Testing whether energies add for a quartic single well

A particle on the line has H = −d²/dx² + V with V = x⁴/4 + 4x² + 9x (ħ²/2m = 1). E₀ is its lowest energy. Let e₁ and e₂ be the corresponding energies with V replaced by V₁ = x⁴/8 + 9x and by V₂ = x⁴/8 + 4x². Prove or refute the claim E₀ ≥ e₁ + e₂.

Bounds are rounded outwards (lower ones down, upper ones up). Percentages and bounds on e₁ + e₂ come from the rounded numbers as printed.

Adding the two Hamiltonians counts the kinetic energy twice, so the claim is not automatic. For real W(x), integrating ‖ψ′ + Wψ‖² by parts gives H = A†A + U, with A = d/dx + W and U = V + W′ − W². As A†A ≥ 0, H ≥ inf U, and a number lies under U if the difference can be written with no negative term.

For V₁. Take ψ = φ = e^(−(x + 5/2)²), so that ψ′/φ = −2x − 5. Averaging over the normalized φ², x is Gaussian with mean −5/2 and variance 1/4, so ⟨x⟩ = −5/2, ⟨x²⟩ = 13/2 and ⟨x⁴⟩ = 389/8. Then
  kinetic = ⟨4x² + 20x + 25⟩ = 26 − 50 + 25 = 1
  potential = ⟨x⁴/8 + 9x⟩ = 389/64 − 45/2 = −1051/64
and e₁ ≤ 1 − 1051/64 = −987/64 < −15.42.

For V₂. Take ψ = φ = e^(−x²), so that ψ′/φ = −2x. Averaging over the normalized φ², x is Gaussian with mean 0 and variance 1/4, so ⟨x²⟩ = 1/4 and ⟨x⁴⟩ = 3/16. Then
  kinetic = ⟨4x²⟩ = 1
  potential = ⟨x⁴/8 + 4x²⟩ = 3/128 + 1 = 131/128
and e₂ ≤ 1 + 131/128 = 259/128 < 2.03.

For V. With W = ax², U = (1/4 − a²)x⁴ + 4x² + (2a + 9)x, and inf U is largest near a = −0.500. For W = −x²/2,
  W′ = −x and W² = x⁴/4
  U = 4x² + 8x
  U + 4 = 4x² + 8x + 4 = 4(x + 1)² ≥ 0
so E₀ ≥ −4.

So e₁ + e₂ ≤ −13.39 < −4.00 ≤ E₀, and the claim is true here. Numerically (uncertified) e₁ ≈ −15.447, e₂ ≈ 2.023 and E₀ ≈ −2.392, so the sum is off by 467% of the zero-point energy (2.36).